A bulk donor with Rashba coupling, in an in-plane Zeeman field

In effective atomic units, H = ½p² + 0.2(σ_xp_y − σ_yp_x) − 0.2σ_x − 1/r, with Pauli matrices σ. Enclose E, the lowest level with even parity under x → −x combined with σ_x and even parity in z, in the 3D continuum.

Bounds are rounded outwards (lower ones down, upper ones up), and each ε up to which W ≥ 0 is proved is rounded down. Gaps and percentages come from the printed numbers.

Without the attraction, H₀ has the lowest band ½p² − √((0.2p_y − 0.2)² + (0.2p_x)²). At its minimum the spin lies along the field, and the energy is E₀ = −0.2²/2 − 0.2 = −0.22. Below, a label (m, spin) stands for its normalized projection on the mirror sector, so that m = 0 with ↑ has the spinor (|↑⟩ + |↓⟩)/√2.

Absorbing the coupling into a matrix gauge field costs at most (0.04 + 0.04)/2, so the diamagnetic inequality gives E ≥ −0.5 − 0.04 − 0.2 = −0.74. Giving 0.415p² to the attraction puts its lowest level in this sector, n = 1, at −0.5/0.83. Then the band of H₀ − 0.415p² starts at −0.2²/0.34 − 0.2 = −27/85. Together, E ≥ −0.9201. From above, the trial function e^(−λr) with nℓ, m, spin = 1s, 0, ↑ has ⟨H⟩ = 0.5λ² − λ − 0.2, and λ = 1 gives E ≤ −0.7.

To prove E ≥ ε, show that H − ε has no negative eigenvalue. For a share t of the kinetic energy, write H − ε = [t(p² + λ²)/2 − 1/r] + W. The bracket is diagonal in the Sturmians, which are Coulomb functions with the common exponent λ and ⟨1/r⟩ = 1. Its entries are tλn − 1, with n = radial nodes + ℓ + 1, so only the first few are negative. If W ≥ 0, then W ≥ WP(PWP)⁻¹PW for any projector P (Aronszajn), and with P on a few Sturmians that leaves a finite matrix. For one function φ, with w = ⟨s, Wφ⟩ on each Sturmian s, the determinant changes sign, so that one negative eigenvalue is lifted, if ⟨φ, Wφ⟩ + Σw²/(tλn − 1) < 0. Sturmians left out of a table have w = 0.

Take t = 0.84, λ = 1 and ε = −0.748. Then the band of H₀ − 0.42p² starts at −0.2²/0.32 − 0.2 = −0.325. That is at least ε + tλ²/2 = −0.328, so W ≥ 0. For the single Sturmian φ with nℓ, m, spin = 1s, 0, ↑,
  Wφ = [0.16/r + 0.248 + 0.2(σ_xp_y − σ_yp_x) − 0.2σ_x]φ.
The table has each operator's element between s and φ at λ = 1. By scaling, w is their sum with the weights 0.248, 0.2 and −0.2, plus 0.16 for s = φ.
s (nℓ, m, spin) | overlap | σ_xp_y − σ_yp_x | σ_x | w | tλn − 1 | w²/(tλn − 1)
1s, 0, ↑ | 1 | 0 | 1 | 0.2080 | −0.16 | −0.2704
2s, 0, ↑ | −√2/2 | 0 | −√2/2 | −0.03394 | 0.68 | 0.0017
2p, 1, ↓ | 0 | −1 | 0 | −0.2000 | 0.68 | 0.05882
The last column and ⟨φ, Wφ⟩ = 0.2080 add up to −0.0019 < 0. That lifts the bracket's only negative entry, so E ≥ −0.748.

A mixture φ = Σ c·s does better, at t = 0.65, λ = 1.2 and ε = −0.733. Then the band of H₀ − 0.325p² starts at −0.2²/0.7 − 0.2 = −9/35. That covers ε + tλ²/2 = −0.265. With ⟨X⟩ for ⟨s, Xφ⟩ at λ = 1.2,
  w = ⟨s, Wφ⟩ = 0.42·n·c + 0.013⟨1⟩ + 0.2⟨σ_xp_y − σ_yp_x⟩ − 0.2⟨σ_x⟩.
s (nℓ, m, spin) | c | ⟨1⟩ | ⟨σ_xp_y − σ_yp_x⟩ | ⟨σ_x⟩ | w | tλn − 1 | w²/(tλn − 1)
1s, 0, ↑ | 20 | 17.845 | −3.0000 | 17.845 | 4.4630 | −0.22 | −90.538
2s, 0, ↑ | −2 | −15.118 | 0 | −15.118 | 1.1471 | 0.56 | 2.3497
2p, 1, ↑ | 1 | 1.6667 | 0 | 5.0000 | −0.13833 | 0.56 | 0.0342
2p, 1, ↓ | 3 | 5.0000 | −20.000 | 1.6667 | −1.7483 | 0.56 | 5.4581
3s, 0, ↑ | 0 | 2.04124 | 1.73205 | 2.04124 | −0.035302 | 1.34 | 9.30e-4
3p, 1, ↑ | 0 | −0.83333 | 0 | −2.5000 | 0.48917 | 1.34 | 0.179
3p, 1, ↓ | 0 | −2.5000 | 2.8284 | −0.83333 | 0.69985 | 1.34 | 0.366
3d, 2, ↓ | 0 | 0 | −2.0000 | 0 | −0.40000 | 1.34 | 0.119
3d, 0, ↑ | 0 | 0 | −2.4495 | 0 | −0.48990 | 1.34 | 0.179
Here Σ cw = 81.58 and the last column sums to −81.85. Their total is negative, so E ≥ −0.733.

Now P takes all Sturmians with n ≤ N. The upper bound is Rayleigh–Ritz's in the same shells, with its own λ, and both are checked in interval arithmetic.
N | functions | λ | t | lower | upper | gap/binding | seconds, given λ
1 | 1 | 1 | 0.84 | −0.747 | −0.700 | 0.092 | 0.009
2 | 4 | 1.1 | 0.74 | −0.73131 | −0.73033 | 0.0019 | 0.009
3 | 10 | 1.1 | 0.74 | −0.7310423 | −0.731023 | 3.8e-5 | 0.009
5 | 35 | 1.1 | 0.74 | −0.7310379258 | −0.7310379213 | 8.8e-9 | 0.01
The binding energy obeys 0.5110379213 ≤ E₀ − E ≤ 0.5110379258, and relative gaps use its lower end. The earlier lower bounds fall short of the best upper one by 1.8% (diamagnetic inequality), 37% (shared kinetic energy), 3.3% (one-function projection) and 0.38% (mixture).

Perturbation theory from −1/2 adds −0.2 at first order, and −0.04 (ℓ = 1) at second order. Its total, −0.74000, is below the best lower bound by 1.8% of the binding energy.

At N = 3 and λ = 1.1, a small t leaves more Sturmians with tλn < 1, and a large t makes W ≥ 0 fail sooner:
t | 1/(tλ) | W ≥ 0 is proved up to ε = | lower
0.07 | 13.0 | −0.2639 | none found
0.2 | 4.55 | −0.3460 | none found
0.4 | 2.27 | −0.4754 | −0.731084
0.74 | 1.23 | −0.7247 | −0.7310423
0.86 | 1.06 | −0.8632 | −0.864

The best Ritz function's moments (uncertified), with the first trial's in brackets, are ⟨1/r⟩ ≈ 1.01 (1.00), ⟨r⟩ ≈ 1.48 (1.50), ⟨σ_xp_y − σ_yp_x⟩ ≈ −0.307 (0) and ⟨σ_x⟩ ≈ 0.978 (1.00). The weights of ℓ = 0, 1 and 2 are 0.9529, 0.0465 and 5.5e-4.

Varying the Zeeman field:
Zeeman field | E₀ | binding at least | at most
0 | −0.02 | 0.51856 | 0.51859
0.1 | −0.12 | 0.51375 | 0.51378
0.2 | −0.22 | 0.51103 | 0.51104
0.4 | −0.42 | 0.50798 | 0.50799
0.8 | −0.82 | 0.50522 | 0.50523

The sector's lowest level of H + gσ_x is concave in g, and its slope is the mean ⟨σ_x⟩. So the chords between lower bounds at ±g and E ≤ −0.7310379213 enclose that mean.
g | lower at g | lower at −g | mean ≥ | ≤
0.06 | −0.6725190988 | −0.7898879582 | 0.9753 | 0.9809
0.006 | −0.7251689692 | −0.7369101373 | 0.97815 | 0.97871
0.0006 | −0.7304508815 | −0.7316250025 | 0.978399 | 0.978469